Making a bootstrap see the offset charge of a circuit of four Josephson junctions on three islands

Superconducting islands 1, 2 and 3 and the ground, 0, are joined by the junctions 1–0 (area 0.5), 1–2, 1–3 and 2–0. A junction of the default area, 1, has capacitance C and Josephson energy 0.25, in units of e²/2C. A further capacitance C joins 2–3. H = 4(n − g)ᵀc⁻¹(n − g) + V, where c is the capacitance matrix in units of C, nⱼ = −i ∂/∂φⱼ counts Cooper pairs, with no cut-off, the offset charges are g = (0.5, 0.5, 0.75), and
  V = −0.125 cos φ₁ − 0.25 cos φ₂ − 0.25 cos(φ₁ − φ₃) − 0.25 cos(φ₁ − φ₂).
Bound the ground energy E₀.

Bounds, including those on the charging energy, ε and the shift, are rounded outwards (lower ones down, upper ones up). Gaps and percentages come from the printed numbers.

Here c = [2.5, −1, −1; −1, 3, −1; −1, −1, 2], so the charging energy at g = 0 is (40n₁² + 48n₁n₂ + 64n₁n₃ + 32n₂² + 56n₂n₃ + 52n₃²)/11. With the offsets it is (160n₁² + 192n₁n₂ + 256n₁n₃ + 128n₂² + 224n₂n₃ + 208n₃² − 448n₁ − 392n₂ − 552n₃ + 417)/44. With uⱼ = exp(iφⱼ), n − g has the same commutators as n, so squares alone can't prove more than the ground energy at g = 0. But charges are integers, which makes each of these products P nonnegative:
  n₁(n₁ − 1), n₂(n₂ − 1), n₃(n₃ − 1), (n₁ + n₂ − 1)(n₁ + n₂ − 2), (n₁ + n₃ − 1)(n₁ + n₃ − 2), (n₂ + n₃ − 1)(n₂ + n₃ − 2), (n₁ − n₃)(n₁ − n₃ + 1), (n₁ − n₂)(n₁ − n₂ − 1), (n₂ − n₃)(n₂ − n₃ + 1), (n₁ + n₂ + n₃ − 1)(n₁ + n₂ + n₃ − 2)

Subtracting
  0.7n₁(n₁ − 1) + 0.4n₂(n₂ − 1) + 0.8n₃(n₃ − 1) + 0.4(n₁ + n₃ − 1)(n₁ + n₃ − 2) + 0.2(n₂ + n₃ − 1)(n₂ + n₃ − 2) + 1.1(n₁ + n₂ + n₃ − 1)(n₁ + n₂ + n₃ − 2)
leaves the charging energy (316n₁² + 476n₁n₂ + 620n₁n₃ + 266n₂² + 548n₂n₃ + 490n₃² − 1096n₁ − 1014n₂ − 1462n₃ + 1337)/220, which is at least 0.6845 for all real n. Its offset can only raise the energy, so E₀ ≥ 0.6845 + min ε, where ε is the local energy of any exp F under (158n₁² + 238n₁n₂ + 310n₁n₃ + 133n₂² + 274n₂n₃ + 245n₃²)/110 + V. Take
  F = 0.08 cos φ₁ + 0.18 cos φ₂ + 0.23 cos(φ₁ − φ₃) + 0.35 cos(φ₁ − φ₂)
  ∂₁F = −0.08 sin φ₁ − 0.23 sin(φ₁ − φ₃) − 0.35 sin(φ₁ − φ₂)
  ∂₂F = −0.18 sin φ₂ + 0.35 sin(φ₁ − φ₂)
  ∂₃F = 0.23 sin(φ₁ − φ₃)
  ε = (−167326 − 39840 cos φ₁ − 93040 cos φ₂ − 1104 cos φ₃ + 10112 cos 2φ₁ + 34272 cos(φ₁ + φ₂) − 122200 cos(φ₁ − φ₃) − 213272 cos(φ₁ − φ₂) + 43092 cos 2φ₂ − 33810 cos(φ₂ − φ₃) + 1104 cos(2φ₁ − φ₃) + 21840 cos(2φ₁ − φ₂) − 14904 cos(φ₁ + φ₂ − φ₃) + 14904 cos(φ₁ − φ₂ − φ₃) + 17640 cos(φ₁ − 2φ₂) + 49197 cos(2φ₁ − 2φ₃) + 33810 cos(2φ₁ − φ₂ − φ₃) + 64925 cos(2φ₁ − 2φ₂))/2200000
A sum of squares proves ε ≥ −0.26, so E₀ ≥ 0.4245. On the charge states (0, 0, 1), (0, 1, 1), (1, −1, 1), (1, 0, 1), (1, 1, 0), (1, 1, 1),
  H = [73/44, −0.125, −0.125, −0.0625, 0, 0; −0.125, 0.75, 0, −0.125, −0.125, −0.0625; −0.125, 0, 145/44, −0.125, 0, 0; −0.0625, −0.125, −0.125, 41/44, 0, −0.125; 0, −0.125, 0, 0, 57/44, 0; 0, −0.0625, 0, −0.125, 0, 193/44],
and the vector (0.16, 1, 0.03, 0.49, 0.19, 0.03) gives E₀ ≤ 0.643.

Level L imposes ⟨O†O⟩ ≥ 0 on products of up to L of V's exponentials, or up to L − 1 and one charge, and ⟨O†PO⟩ ≥ 0 on products of up to L − 1. The duals are checked exactly. The gap is the distance to the best upper bound, relative to the shift E₀(g) − E₀(0) ≈ 0.669.

L | free moments | lower bound without P | with P | gap | seconds
1 | 38 | −0.09 | 0.46 | 0.25 | 0.04
2 | 340 | −0.0410 | 0.6264 | 0.0021 | 6

A trial state with all |nⱼ| ≤ 9 gives E₀ ≤ 0.6278. At g = 0, the last bound without P and a similar trial state put E₀(0) in [−0.0410, −0.0408], so the shift lies in [0.6672, 0.6688]. At level 2 the heaviest term with P is about 1.1 O†PO, with P = (n₁ + n₂ + n₃ − 1)(n₁ + n₂ + n₃ − 2) and O ≈ 1 + 0.1u₁u₂⁻¹, rounded to tenths and without any smaller terms.

kept at level 2 (selected cases) | lower bound | part of the full gain
no P | −0.0410 | 0%
only ⟨P⟩ ≥ 0 | 0.5528 | 89.0%
only single islands' P | 0.4748 | 77.3%
only P = n₁(n₁ − 1) | 0.2925 | 50.0%
only P = n₂(n₂ − 1) | 0.2559 | 44.5%
only P = n₃(n₃ − 1) | 0.0817 | 18.4%
only P = (n₁ + n₂ − 1)(n₁ + n₂ − 2) | −0.0410 | 0%
only P = (n₁ + n₃ − 1)(n₁ + n₃ − 2) | 0.0563 | 14.6%
only P = (n₂ + n₃ − 1)(n₂ + n₃ − 2) | 0.0390 | 12.0%
only P = (n₁ + n₂ + n₃ − 1)(n₁ + n₂ + n₃ − 2) | 0.1220 | 24.4%
everything | 0.6264 | 100%

The last optimum without P has ⟨n⟩ = g, and its least ⟨P⟩ is ⟨n₂(n₂ − 1)⟩ = −0.24, which no integer charge allows.

As the first offset varies, with the products P shifted to follow it:

g₁ | E₀, from level 2 and a trial state
0 | [0.33550, 0.33586]
0.2 | [0.59983, 0.60041]
0.4 | [0.6827, 0.6843]
0.6 | [0.5493, 0.5506]
0.8 | [0.33013, 0.33071]